Casimir bounds for Fe₁₀Mn as an elongated pentagonal pyramid

Sites 1…10 are Fe³⁺ (s = 5/2); site 11 is Mn²⁺ (s = 5/2). H = Σ J Sᵢ·Sⱼ over 20 bonds (model values, cm⁻¹):
J = 40 on 1–2, 1–5, 1–6, 2–3, 2–7, 3–4, 3–8, 4–5, 4–9, 5–10, 6–7, 6–10, 7–8, 8–9, 9–10
J = 10 on 1–11, 2–11, 3–11, 4–11, 5–11
Bound E₀, the lowest of its 3.6×10⁸ energies, by splitting H into solvable pieces.

Bounds, including those in the coupled state's steps, are rounded outwards (lower ones down, upper ones up). Gaps, the slack and its shares come from the printed numbers.

If H is a sum of pieces, E₀ is at least the sum of their lowest eigenvalues. S(A) sums the spins on the sites A, so S(A)² = Σ s(s+1) + 2Σ Sᵢ·Sⱼ. Two such spins of sizes a and b, coupled to c (written a ⊗ b → c), have S(A)·S(B) = [c(c+1) − a(a+1) − b(b+1)]/2. Images are under the 10 symmetries generated by (2 5)(3 4)(7 10)(8 9) and (1 2 3 4 5)(6 7 8 9 10).

Minimizing each bond, E₀ ≥ −15×40×(5/2)×(5/2 + 1) − 5×10×(5/2)×(5/2 + 1) = −5687.5. That would need S₁₁·S(1…5) = −5×8.75 = −43.75, below its minimum −33.75.

A star is a site with some of its neighbours. A linear program shares the couplings among stars:
  10 S₁·S(2,5,6,11) ≥ −10×(5/2)×(10 + 1) = −275; likewise S₂·S(1,3,7,11), S₃·S(2,4,8,11), S₄·S(3,5,9,11) and S₅·S(1,4,10,11)
  10 S₁·S(2,5,6) ≥ −10×(5/2)×(15/2 + 1) = −212.5; likewise S₂·S(1,3,7), S₃·S(2,4,8), S₄·S(3,5,9) and S₅·S(1,4,10)
  20 S₆·S(1,7,10) ≥ −20×(5/2)×(15/2 + 1) = −425; likewise S₇·S(2,6,8), S₈·S(3,7,9), S₉·S(4,8,10) and S₁₀·S(5,6,9)
Pairs in several pieces get their full J: 4×10 = 40 on 1–2; 20 + 2×10 = 40 on 1–6; 2×20 = 40 on 6–7 (and pairs equivalent by symmetry). So E₀ ≥ −5×275 − 5×212.5 − 5×425 = −4562.5. No weights do better: ⟨Sᵢ·Sⱼ⟩ = −7.5 on 1–2, 1–5, 2–3, 3–4, 4–5, 6–7, 6–10, 7–8, 8–9, 9–10; −6.25 on 1–6, 1–11, 2–7, 2–11, 3–8, 3–11, 4–9, 4–11, 5–10, 5–11 obeys all such inequalities at this energy. But it makes S(1,2,11)² = 26.25 + 2×(−7.5 − 2×6.25) = −13.75, below its minimum 0.75.

Adding triangles:
  15 S₁·S(2,5,6) ≥ −15×(5/2)×(15/2 + 1) = −318.75; likewise S₂·S(1,3,7), S₃·S(2,4,8), S₄·S(3,5,9) and S₅·S(1,4,10)
  20 S₆·S(1,7,10) ≥ −20×(5/2)×(15/2 + 1) = −425; likewise S₇·S(2,6,8), S₈·S(3,7,9), S₉·S(4,8,10) and S₁₀·S(5,6,9)
  2.5 S₁·S(2,6) ≥ −2.5×(5/2)×(5 + 1) = −37.5 [10 images]
  2.5 S(1,2,11)² ≥ 2.5×(1/2)×(3/2) = 1.875; likewise S(1,5,11)², S(2,3,11)², S(3,4,11)² and S(4,5,11)²
Pairs in several pieces get their full J: 2×15 + 5 + 2×2.5 = 40 on 1–2; 20 + 15 + 2×2.5 = 40 on 1–6; 2×5 = 10 on 1–11; 2×20 = 40 on 6–7 (and pairs equivalent by symmetry). Subtract the squares' s(s+1) terms, 37.5×8.75 = 328.125. So E₀ ≥ −5×318.75 − 5×425 − 10×37.5 + 5×1.875 − 328.125 = −4412.5. Bicliques such as S(1,3)·S(2,11) gain nothing.

S(A)², S(B)² and S(A)·S(B) commute, so mixed pieces are solvable too, bonded or not:
  6 S₁·S(2,5,6,11) + 0.9 S(2,5,6,11)² is least at 5/2 ⊗ 8 → 11/2: 6×(−22.5) + 0.9×72 = −70.2 [5 images]
  −S(1,2)·S(3,4,8) + 0.9 S(1,2)² + 0.2 S(3,4,8)² is least at 0 ⊗ 1/2 → 1/2: 0 + 0.9×0 + 0.2×0.75 = 0.15 [10 images]
  −0.6 S(1,11)·S(6,7,10) + 0.2 S(1,11)² + 0.4 S(6,7,10)² is least at 0 ⊗ 1/2 → 1/2: −0.6×0 + 0.2×0 + 0.4×0.75 = 0.3 [5 images]
  −1.8 S₆·S(2,7,8,9) + 0.7 S(2,7,8,9)² is least at 5/2 ⊗ 3 → 11/2: −1.8×7.5 + 0.7×12 = −5.1 [10 images]
  −0.4 S(6,7)·S(3,8,9) + 0.3 S(6,7)² + 0.1 S(3,8,9)² is least at 0 ⊗ 1/2 → 1/2: −0.4×0 + 0.3×0 + 0.1×0.75 = 0.075 [10 images]
  12.8 S₁·S(2,5,6) + 2.1 S(2,5,6)² is least at 5/2 ⊗ 15/2 → 5: 12.8×(−21.25) + 2.1×63.75 = −138.125 [5 images]
  17.8 S₆·S(1,7,10) + 3 S(1,7,10)² is least at 5/2 ⊗ 13/2 → 4: 17.8×(−18.75) + 3×48.75 = −187.5 [5 images]
  −10.2 S₁·S₇ ≥ −10.2×(5/2)×(5/2) = −63.75; likewise S₁·S₁₀, S₂·S₆, S₂·S₈, S₃·S₇, S₃·S₉, S₄·S₈, S₄·S₁₀, S₅·S₆ and S₅·S₉
Pairs in several pieces get their full J: 2×12.8 + 2×6 + 2×1.8 + 2×0.4 − 2×1 = 40 on 1–2; 4.2 + 1.8 − 6×1 = 0 on 1–3; 17.8 + 12.8 + 6 + 2×1.4 + 2×0.4 + 2×0.2 − 0.6 = 40 on 1–6; 6 + 4.2 + 1.8 + 1.4 + 0.4 + 0.2 − 0.4 − 0.6 − 1 − 1.8 − 10.2 = 0 on 1–7; 1.4 − 0.4 − 1 = 0 on 1–8; 6 + 2×1.8 + 0.4 = 10 on 1–11; 2×17.8 + 4×1.4 + 2×0.8 + 2×0.6 + 2×0.2 − 2×0.4 − 2×1.8 = 40 on 6–7; 6 + 2×1.4 + 0.8 − 6×0.4 − 4×1.8 = 0 on 6–8; 1.8 − 3×0.6 = 0 on 6–11 (and pairs equivalent by symmetry). Subtract the squares' s(s+1) terms, 163.5×8.75 = 1430.625. So E₀ ≥ −5×70.2 + 10×0.15 + 5×0.3 − 10×5.1 + 10×0.075 − 5×138.125 − 5×187.5 − 10×63.75 − 1430.625 = −4094.5.

Any state's mean energy bounds E₀ from above. A collinear state with 2, 4, 5, 6, 8 down frustrates 1–11, 3–11, 4–5, 9–10 and gives −13×250 − 3×62.5 + 2×62.5 + 2×250 = −2812.5. In a coupled state Sᵢ acts as gᵢS(A) (projection theorem), with g = 1 at first. Joining A to B adds the energy K times the product S(A)·S(B), where K = Σ J gᵢgⱼ over the bonds between them:
  Align S(1,10) to 5: g = 1/2.
  Align S(2,6) to 5: g = 1/2.
  Align S(4,8) to 5: g = 1/2.
  Align S(5,9) to 5: g = 1/2.
  S₃ with S(4,8), 5/2 ⊗ 5 → 5/2: product (8.75 − 8.75 − 30)/2 = −15, K = 2×40×(1/2) = 40, energy −600; g scales by (8.75 − 15)/8.75 = −5/7 and 12/7.
  S(2,6) with S₇, 5 ⊗ 5/2 → 5/2: product (8.75 − 30 − 8.75)/2 = −15, K = 2×40×(1/2) = 40, energy −600; g scales by (30 − 15)/8.75 = 12/7 and −5/7.
  S(3,4,8) with S(5,9), 5/2 ⊗ 5 → 5/2: product (8.75 − 8.75 − 30)/2 = −15, K = 3×40×(1/2)×(6/7) = 360/7, energy −5400/7; g scales by (8.75 − 15)/8.75 = −5/7 and 12/7.
  S(1,10) with S(3,4,5,8,9), 5 ⊗ 5/2 → 5/2: product (8.75 − 30 − 8.75)/2 = −15, K = 3×40×(1/2)×(6/7) = 360/7, energy −5400/7; g scales by (30 − 15)/8.75 = 12/7 and −5/7.
  S(1,3,4,5,8,9,10) with S(2,6,7), 5/2 ⊗ 5/2 → 0: product (0 − 8.75 − 8.75)/2 = −8.75, K = 3×40×(6/7)×(6/7) + 40×(−125/343)×(6/7) + 40×(−5/7)×(150/343) > 63.173, energy < −552.76.
So E₀ ≤ −2×600 − 2×5400/7 − 552.76 < −3295.6, with S = 5/2 carried by S₁₁.

method | certified E₀ | relative gap to −3730.4
20 bonds | ≥ −5687.5 | 52%
+ 101 stars | ≥ −4562.5 | 22%
+ 5 triangles | ≥ −4412.5 | 18%
+ 10 bicliques | ≥ −4412.5 | 18%
60 pieces as above | ≥ −4094.5 | 9.8%
best mixed pieces found on pairs, ≤ 6 connected sites, stars or bicliques (<0.1 s) | ≥ −4079.8 | 9.4%
SDP, ⟨O†O⟩ ≥ 0 for O linear in the spins (9 moments, <0.1 s) | ≥ −4594.0 | 23%
SDP, O quadratic (189 moments, 0.2 s) | ≥ −3787.3 | 1.5%
collinear | ≤ −2812.5 | 25%
coupled | ≤ −3295.6 | 12%
matrix-product state (80 multiplets kept, S = 5/2, 7 s) | ≤ −3730.4 | 0

Uncertified ⟨Sᵢ·Sⱼ⟩, averaged over images, in the matrix-product state (coupled state in brackets): −5.70 (−4.81) on 1–2, −7.20 (−6.86) on 1–6, −0.21 (0.00) on 1–11, −5.70 (−4.81) on 6–7. The last split's slack, −3730.4 + 4094.5 = 364.1, divides among its pieces by how far their means in that state (from unrounded correlations) exceed their minima:
piece | mean | minimum | share with images
−10.2 S₁·S₇ | −50.4 | −63.75 | 37%
−1.8 S₆·S(2,7,8,9) + 0.7 S(2,7,8,9)² | 0.04 | −5.1 | 14%
6 S₁·S(2,5,6,11) + 0.9 S(2,5,6,11)² | −60.6 | −70.2 | 13%
−S(1,2)·S(3,4,8) + 0.9 S(1,2)² + 0.2 S(3,4,8)² | 4.6 | 0.15 | 12%
17.8 S₆·S(1,7,10) + 3 S(1,7,10)² | −181.8 | −187.5 | 8%
12.8 S₁·S(2,5,6) + 2.1 S(2,5,6)² | −133.6 | −138.125 | 6%
−0.6 S(1,11)·S(6,7,10) + 0.2 S(1,11)² + 0.4 S(6,7,10)² | 4.3 | 0.3 | 5%
−0.4 S(6,7)·S(3,8,9) + 0.3 S(6,7)² + 0.1 S(3,8,9)² | 1.7 | 0.075 | 4%
Rounding makes the shares total 99%.